Bazley's projection for a perturbed oscillator in five dimensions

(a) A particle in five dimensions has H = −∇² + V with V = V₀ + P, V₀ = r² and P = 6r⁴/5 (ħ²/2m = 1). E₀ is its lowest energy with angular momentum ℓ = 3. Bound E₀ from below using only matrix elements of 1/P.
(b) As in (a), with V₀ = 4r².

Bounds are rounded outwards (lower ones down, upper ones up). Gaps and percentages come from the rounded numbers as printed.

(a) Writing ψ = r³Yf(r), with Y a spherical harmonic, makes f a radial function in 11 dimensions, with ∇²f = f″ + 10f′/r and weight r¹⁰.

With V₀ alone the levels are eₙ = 4n + 11, so E₀ ≥ 11. As P > 0, Cauchy–Schwarz gives P ≥ Σ|φᵢ⟩(M⁻¹)ᵢⱼ⟨φⱼ| over the first few eigenfunctions, with Mᵢⱼ = (φᵢ, φⱼ/P). This leaves all other levels unmoved. Here 1/P = 5/(6r⁴). In units of ‖φ₀‖², integrals are averages over e^(−r²), with ⟨rⁿ⁺²⟩/⟨rⁿ⟩ = (n + 11)/2.

Start with φ₀ = e^(−r²/2):
  M₀₀ = ⟨5/(6r⁴)⟩ = 10/189
The lowest level moves to 11 + 189/10 = 299/10, but e₁ = 15 stays put and caps the bound.

Add φ₁ = (1 − 2r²/11)e^(−r²/2), of energy 15 and squared norm 2/11:
  M₀₁ = ⟨5/(6r⁴) − 5/(33r²)⟩ = 10/189 − 10/297 = 40/2079
  M₁₁ = ⟨5/(6r⁴) − 10/(33r²) + 10/363⟩ = 10/189 − 20/297 + 10/363 = 100/7623
On this span the operator is diag(e) + M⁻¹diag(‖φ‖²) = [[103/2, −54/5], [−297/5, 447/10]]. Its characteristic equation 100E² − 9620E + 166053 = 0 has no root below 22.54, but e₂ = 19 stays put and caps the bound.

Upper bound. Take f = (1 + r²)φ with φ = e^(−3r²/2). Averaging over the normalized φ², ⟨rⁿ⁺²⟩/⟨rⁿ⟩ = (n + 11)/6, so ⟨r²⟩ = 11/6, ⟨r⁴⟩ = 143/36, ⟨r⁶⟩ = 715/72 and ⟨r⁸⟩ = 12155/432. Then
  norm = ⟨r⁴ + 2r² + 1⟩ = 143/36 + 11/3 + 1 = 311/36
  kinetic = ⟨9r⁶ + 6r⁴ + r²⟩ = 715/8 + 143/6 + 11/6 = 2761/24
  potential = ⟨6r⁸/5 + 17r⁶/5 + 16r⁴/5 + r²⟩ = 2431/72 + 2431/72 + 572/45 + 11/6 = 14773/180
and E₀ ≤ (2761/24 + 14773/180)/(311/36) = 70961/3110 < 22.82.

So 19.00 ≤ E₀ ≤ 22.82, a gap of 33% of the shift that P causes (11.7). Numerically (uncertified) E₀ ≈ 22.677. On the same scale the lower bounds 11.00, 15.00 and 19.00 miss it by 100%, 66% and 31%, and the upper by 1.2%.

(b) With V₀ alone the levels are eₙ = 2(4n + 11), so E₀ ≥ 22. Here 1/P = 5/(6r⁴). In units of ‖φ₀‖², integrals are averages over e^(−2r²), with ⟨rⁿ⁺²⟩/⟨rⁿ⟩ = (n + 11)/4.

Start with φ₀ = e^(−r²):
  M₀₀ = ⟨5/(6r⁴)⟩ = 40/189
The lowest level moves to 22 + 189/40 = 1069/40, which is under e₁ = 30 and so bounds E₀.

Add φ₁ = (1 − 4r²/11)e^(−r²), of energy 30 and squared norm 2/11:
  M₀₁ = ⟨5/(6r⁴) − 10/(33r²)⟩ = 40/189 − 40/297 = 160/2079
  M₁₁ = ⟨5/(6r⁴) − 20/(33r²) + 40/363⟩ = 40/189 − 80/297 + 40/363 = 400/7623
On this span the operator is diag(e) + M⁻¹diag(‖φ‖²) = [[257/8, −27/10], [−297/20, 1497/40]]. Its characteristic equation 1600E² − 111280E + 1859493 = 0 has no root below 27.91, which is under e₂ = 38 and so bounds E₀.

Upper bound. Take f = φ = e^(−3r²/2). Averaging over the normalized φ², ⟨rⁿ⁺²⟩/⟨rⁿ⟩ = (n + 11)/6, so ⟨r²⟩ = 11/6 and ⟨r⁴⟩ = 143/36. Then
  norm = 1
  kinetic = ⟨9r²⟩ = 33/2
  potential = ⟨6r⁴/5 + 4r²⟩ = 143/30 + 22/3 = 121/10
and E₀ ≤ (33/2 + 121/10) = 143/5 = 28.6.

So 27.91 ≤ E₀ ≤ 28.60, a gap of 11% of the shift that P causes (6.56). Numerically (uncertified) E₀ ≈ 28.555. On the same scale the lower bounds 22.00, 26.72 and 27.91 miss it by 100%, 28% and 9.8%, and the upper by 0.69%.